Closed-walk bounds for the Kitaev model on a modulated honeycomb lattice, K = (3, 1, 2)

Spins 1/2, with their three Pauli matrices Γ, sit on an infinite honeycomb lattice with a periodic pattern of couplings. Its 2D cell has four sites (A1, A2, B1, B2), and B1(1,0) is B1 shifted by (1,0) cells. Each cell's six bonds form three symmetry classes:
class 1, K₁ = 3: A1–A2 (making dimers)
class 2, K₂ = 1: A1–B1, A1–B1(1,0), A2–B2, A2–B2(1,0) (making chains)
class 3, K₃ = 2: B1–B2(0,−1) (making dimers)
A site uses a different Γ for each of its bonds in H = Σ K ΓᵢΓⱼ. Bound the ground-state energy per site, e, without assuming a flux sector.

Bounds are rounded outwards (lower ones down, upper ones up), and any percentage after “over” down. Gaps come from the printed bounds.

Kitaev's mapping turns H into free Majorana fermions with conserved bond signs uᵢⱼ = −uⱼᵢ = ±1. For the best signs, e = −⟨|ε|⟩/2, averaged over the eigenvalues ε of Mᵢⱼ = iKuᵢⱼ. Row sums show |ε| ≤ 5. The moments μₙ = ⟨εⁿ⟩ count closed walks, and odd loops cancel against their reverses. Let w₁, w₂, w₃, w₄, w₅ be the mean product of iu around these loops, from −1 (π flux) to 1:
w₁: A1–A2–B2(1,0)–A2(1,0)–A1(1,0)–B1(1,0), one hexagon a cell
w₂: A1–B1–B2(0,−1)–A2(0,−1)–B2(1,−1)–B1(1,0), one hexagon a cell
w₃: A1–A2–B2(1,0)–A2(1,0)–A1(1,0)–B1(1,0)–B2(1,−1)–A2(0,−1)–B2(0,−1)–B1, four decagons a cell
w₄: A1–A2–B2(1,0)–A2(1,0)–B2(2,0)–A2(2,0)–A1(2,0)–B1(2,0)–A1(1,0)–B1(1,0), one decagon a cell
w₅: A1–B1–B2(0,−1)–A2(0,−1)–B2(1,−1)–A2(1,−1)–B2(2,−1)–B1(2,0)–A1(1,0)–B1(1,0), one decagon a cell
With ΣK² = 11 at A1 and 6 at B1,
  μ₂ = 17/2
  μ₄ = 213/2
  μ₆ = 3053/2 + 27w₁ + 12w₂
  μ₈ = 46309/2 + 1224w₁ + 544w₂
  μ₁₀ = 725937/2 + 36405w₁ + 16580w₂ + 720w₃ + 45w₄ + 20w₅

Cauchy–Schwarz gives e ≥ −√μ₂/2 ≥ −1.4578. An even polynomial that touches t = |ε| from above at 2 and 4 uses more:
  2816 + 1200t² − 48t⁴ + t⁶ − 3456t = (t − 2)²(t − 4)²(44 + 12t + t²) ≥ 0.
Averaging gives 3456⟨|ε|⟩ ≤ 18861/2 + 27w₁ + 12w₂, which is at most 18939/2, at w₁ = 1 and w₂ = 1. So e ≥ −6313/4608 > −1.3701.

For a trial sector, take u = 1 along each bond as listed, but −1 on A1–A2, repeated in every cell. Then w₁ = 1, w₂ = 1, w₃ = 1, w₄ = 1 and w₅ = 1, and this sector has μ₄ = 213/2 and μ₆ = 3131/2. Hölder's inequality gives e ≤ −√(μ₂³/μ₄)/2 ≤ −1.2006, and polynomials under |ε| of degree 8, 12, 16 and 60 give −1.3079, −1.3377, −1.3452 and −1.3539. An uncertified band sum is −1.3540.

Any even polynomial above |ε| on [0, 5] bounds e from below once every loop is given its worst flux. A linear program picks one of each degree, and Sturm's theorem checks it. The last two columns describe the uncertified optimum, and like the gap they use the loop relations.
degree | loop types | e ≥ | with loop relations | relative gap to −1.3539 | touches at t | w₁, w₂, w₃, w₄
2 | 0 | −1.4578 | −1.4578 | 7.7% | 2.9 | –
4 | 0 | −1.4051 | −1.4051 | 3.8% | 2.5, 5.0 | –
6 | 2 | −1.3698 | −1.3698 | 1.2% | 1.9, 4.0 | 1, 1
8 | 2 | −1.3644 | −1.3644 | 0.78% | 1.8, 3.8, 5.0 | 1, 1
10 | 5 | −1.3594 | −1.3594 | 0.41% | 1.5, 3.2, 4.2 | 1, 1, 1, 1
12 | 7 | −1.3583 | −1.3582 | 0.32% | 1.5, 3.0, 4.1, 5.0 | 1, 1, 1, 1
14 | 21 | −1.3564 | −1.3563 | 0.18% | 1.3, 2.4, 3.7, 4.4 | 1, 1, 1, 1
16 | 35 | −1.3560 | −1.3558 | 0.14% | 1.2, 2.3, 3.5, 4.3, 5.0 | 1, 1, 1, 1
18 | 96 | −1.3552 | −1.3550 | 0.081% | 1.0, 2.0, 3.2, 4.0, 4.4 | 1, 1, 1, 1
Two loops of type 1 merge into one of type 4, whose sign is their product. That relation requires 2w₁ − w₄ ≤ 1. Without the relations, the optimum at degree 12 has w₁ = 1 and w₄ = −1, which makes the left side 3.

The best lower bound is the table's entry for degree 18 with loop relations, from a separate polynomial that isn't printed. So −1.3550 ≤ e ≤ −1.3539. At degree 18 with the loop relations, w₁ ≤ 0.45 would force e ≥ −1.3538, so over 72% of those hexagons have zero flux; and w₂ ≤ 0.2 would force e ≥ −1.3538, so over 60% of those hexagons have zero flux; and w₃ ≤ 0.2 would force e ≥ −1.3538, so over 60% of those decagons have zero flux. Only w₁, w₂ and w₃ were tested in this way.